Low levels of the Tietz potential, bounded by tangent power laws

In the continuum in three dimensions, H = −½∇² + V(r) in atomic units, with V(r) = −60/(r(1 + 2r)²). A level (n,ℓ) has n radial nodes and angular momentum ℓ. Bound (0,0), (0,1), (1,0), (0,2), (1,1), (0,3), (2,0), (1,2) and (3,0), with errors relative to each level's binding energy.

Bounds are rounded outwards (lower ones down, upper ones up). Errors and gaps come from the printed numbers.

Here V′ = 60(1 + 6r)/(r²(1 + 2r)³) is positive, and V″ = −120(1 + 8r + 24r²)/(r³(1 + 2r)⁴). If V is a convex function of h(r), each tangent c + a h lies below V and bounds every level from below, by min–max. Concavity gives upper bounds. Any contact radius t is valid. The tables round the best t, and give the tangent's a and c, the level in the potential a h, and the bound that results. Errors are measured from the middle of the node count's intervals, in the last table.

For h = −1/r, rV″ + 2V′ = −1440/(1 + 2r)⁴ is negative, so V is concave in h. Then a = 60(1 + 6t)/(1 + 2t)³ and c = 240/(1 + 2t)³. The Coulomb levels give E ≤ c − 0.5a²/N², with N = n + ℓ + 1. This is best where t³V′ = 60t(1 + 6t)/(1 + 2t)³ equals N².
level | N | t | a | c | level of a h | upper | error
(0,0) | 1 | 0.0167 | 59.8160 | 217.47 | −1788.98 | −1571.5 | 0.32%
(0,1) | 2 | 0.07 | 57.50757 | 161.993 | −413.390 | −251.3 | 2.8%
(1,0) | 2 | 0.07 | 57.51 | 162.0 | −413.4 | −251 | 5.6%
(0,2) | 3 | 0.182 | 49.4618 | 94.57 | −135.91 | −41.3 | 13%
(1,1) | 3 | 0.182 | 49.4618 | 94.57 | −135.91 | −41.3 | 27%
(2,0) | 3 | 0.182 | 49.4618 | 94.57 | −135.91 | −41.3 | 32%
No tangent was found that puts (0,3), (1,2) or (3,0) appreciably below the threshold.

From below, V ≥ −60/r gives E ≥ −1800/N²: −1800 for (0,0), −450 for (0,1), −450 for (1,0), −200 for (0,2), −200 for (1,1), −113 for (0,3), −200 for (2,0), −113 for (1,2) and −112.5 for (3,0).

A validated node count gives the true levels. They are shown with the gap between the best bounds above (or the threshold, for want of an upper one), the uncertified mean radius, and the local power 1 + rV″/V′ there:
level | E between | envelope gap | ⟨r⟩ | power
(0,0) | −1576.60 and −1576.59 | 14% | 0.0251 | −1.01
(0,1) | −258.54 and −258.53 | 77% | 0.0880 | −1.10
(1,0) | −266.01 and −266.00 | 75% | 0.105 | −1.13
(0,2) | −47.70 and −47.69 | 333% | 0.218 | −1.34
(1,1) | −56.48 and −56.47 | 281% | 0.251 | −1.40
(0,3) | −1.482 and −1.481 | 7630% | 0.685 | −1.93
(2,0) | −60.80 and −60.79 | 261% | 0.265 | −1.43
(1,2) | −6.792 and −6.791 | 1660% | 0.609 | −1.86
(3,0) | −12.57 and −12.56 | 895% | 0.591 | −1.85

Of the eight steps between these levels in order of energy, the envelopes prove (0,0) < (1,0) and (0,1) < (2,0). Concavity in −1/r itself (Baumgartner–Grosse–Martin) puts (1,0) below (0,1), (1,1) below (0,2), (2,0) below (1,1) and (1,2) below (0,3), in fact by 7.5, 8.8, 4.3 and 5.3.